Ground-state positivity for three Pauli strings on three qubits

Each site has a spin ½ with Pauli matrices X, Y, Z, and a string is a product of these. Without a trial state, bound ⟨O⟩ from below in every ground state, for
  (a) H = −4Y₁X₂ − Y₁Z₂ + 3X₁Z₂X₃
    O = Y₁X₂
  (b) H = −2Y₁X₂ − 3Y₁Z₂ + X₁Z₂X₃
    O = Y₁X₂
  (c) H = −4Y₁X₂ − 4Y₁Z₂ + X₁Z₂X₃
    O = Y₁X₂

Lower bounds are rounded down. Percentages come from the rounded numbers as printed.

(a) No operator A can lower a ground state's energy E₀, so ⟨A†[H, A]⟩ = ⟨A†(H − E₀)A⟩ ≥ 0. Write Re for the Hermitian part. A commutator with H has mean 0 in any eigenstate. Take
  A₁ = 8X₁ − 8iZ₁X₂ + iZ₁Z₂
    [H, A₁] = 64iZ₁X₂ − 62X₁ + 16iZ₁Z₂ + 6Y₁X₃
    Re(A₁†[H, A₁]) = −992 + 1008Y₁X₂ + 66Y₁Z₂ − 6X₁Z₂X₃ + 48X₁X₂X₃
  i[H, Y₂]/2 = 4Y₁Z₂ − Y₁X₂ + 3X₁X₂X₃, whose mean is 0
Let W = Re(A₁†[H, A₁]) − 16(i[H, Y₂]/2), and compare it with O term by term:
operator | coefficient in W | in 1024·O
Y₁X₂ | 1008 − 16·(−1) = 1024 | 1024
Y₁Z₂ | 66 − 16·4 = 2 | 0
X₁Z₂X₃ | −6 | 0
X₁X₂X₃ | 48 − 16·3 = 0 | 0
1 | −992 | 0
So 1024·O = W + 992 − 2Y₁Z₂ + 6X₁Z₂X₃. As ⟨W⟩ ≥ 0 and no string's mean exceeds 1 in size, ⟨O⟩ ≥ (992 − 2 − 6)/1024 = 123/128 ≥ 0.9609.

Numerically (uncertified) the least mean is 0.990, of which the bound proves 97%.

(b) Take
  A₁ = 2X₁ − 8iZ₁X₂ + 2iZ₁Z₂ − 3Z₂X₃
    [H, A₁] = 8iZ₁X₂ − 20X₁ − 12iY₁Y₂X₃ + 12iZ₁Z₂ + 4Y₁X₃
    Re(A₁†[H, A₁]) = −80 + 212Y₁X₂ + 48Z₁Y₂X₃ − 28Y₁Z₂ + 148X₁Z₂X₃ + 56X₁X₂X₃
  A₂ = Y₂ − 8iY₁Z₂ − 5iY₁X₂ + 4iX₁X₂X₃
    [H, A₂] = −4iY₁Z₂ − 6Y₂ + 6iY₁X₂ − 2iX₁X₂X₃
    Re(A₂†[H, A₂]) = −12 − 44Y₁X₂ + 36Y₁Z₂ − 26X₁Z₂X₃
  A₃ = 7Y₁Z₂ − 3iY₂ − iZ₁X₃
    [H, A₃] = 28iY₂ − 14Y₁Z₂ − 10X₁X₂X₃ + 18Y₁X₂ − 6X₁Z₂X₃ + 14iZ₁X₃
    Re(A₃†[H, A₃]) = −196 + 248Y₁X₂ − 140Z₁Y₂X₃ + 60Y₁Z₂ − 142X₁Z₂X₃ + 36X₁X₂X₃
  i[H, Y₂]/2 = 2Y₁Z₂ − 3Y₁X₂ + X₁X₂X₃, whose mean is 0
Let W = 3Re(A₁†[H, A₁]) + 12Re(A₂†[H, A₂]) + Re(A₃†[H, A₃]) − 204(i[H, Y₂]/2):
operator | in W | in 968·O
Y₁X₂ | 3·212 + 12·(−44) + 248 − 204·(−3) = 968 | 968
Z₁Y₂X₃ | 3·48 − 140 = 4 | 0
Y₁Z₂ | 3·(−28) + 12·36 + 60 − 204·2 = 0 | 0
X₁Z₂X₃ | 3·148 + 12·(−26) − 142 = −10 | 0
X₁X₂X₃ | 3·56 + 36 − 204 = 0 | 0
1 | 3·(−80) + 12·(−12) − 196 = −580 | 0
So 968·O = W + 580 − 4Z₁Y₂X₃ + 10X₁Z₂X₃. Thus ⟨O⟩ ≥ (580 − 4 − 10)/968 = 283/484 ≥ 0.5847.

Numerically the least mean is 0.707, of which the bound proves 83%.

(c) Take
  A₁ = 3X₁ − 5iZ₁X₂ + iZ₁Z₂
    [H, A₁] = 24iZ₁X₂ − 32X₁ + 24iZ₁Z₂ + 2Y₁X₃
    Re(A₁†[H, A₁]) = −192 + 232Y₁X₂ + 40Y₁Z₂ − 2X₁Z₂X₃ + 10X₁X₂X₃
  A₂ = Z₁ + iX₁Z₂
    [H, A₂] = −8iX₁X₂ − 8iX₁Z₂ − 8Z₁ − 2iY₁Z₂X₃
    Re(A₂†[H, A₂]) = −16 + 16Y₁Z₂ + 8Y₁X₂ − 2X₁Z₂X₃
  i[H, Y₂]/2 = 4Y₁Z₂ − 4Y₁X₂ + X₁X₂X₃, whose mean is 0
Let W = Re(A₁†[H, A₁]) + Re(A₂†[H, A₂]) − 12(i[H, Y₂]/2):
operator | in W | in 288·O
Y₁X₂ | 232 + 8 − 12·(−4) = 288 | 288
Y₁Z₂ | 40 + 16 − 12·4 = 8 | 0
X₁Z₂X₃ | −2 − 2 = −4 | 0
X₁X₂X₃ | 10 − 12 = −2 | 0
1 | −192 − 16 = −208 | 0
So 288·O = W + 208 − 8Y₁Z₂ + 4X₁Z₂X₃ + 2X₁X₂X₃. Thus ⟨O⟩ ≥ (208 − 8 − 4 − 2)/288 = 97/144 ≥ 0.6736.

Numerically the least mean is 0.781, of which the bound proves 86%.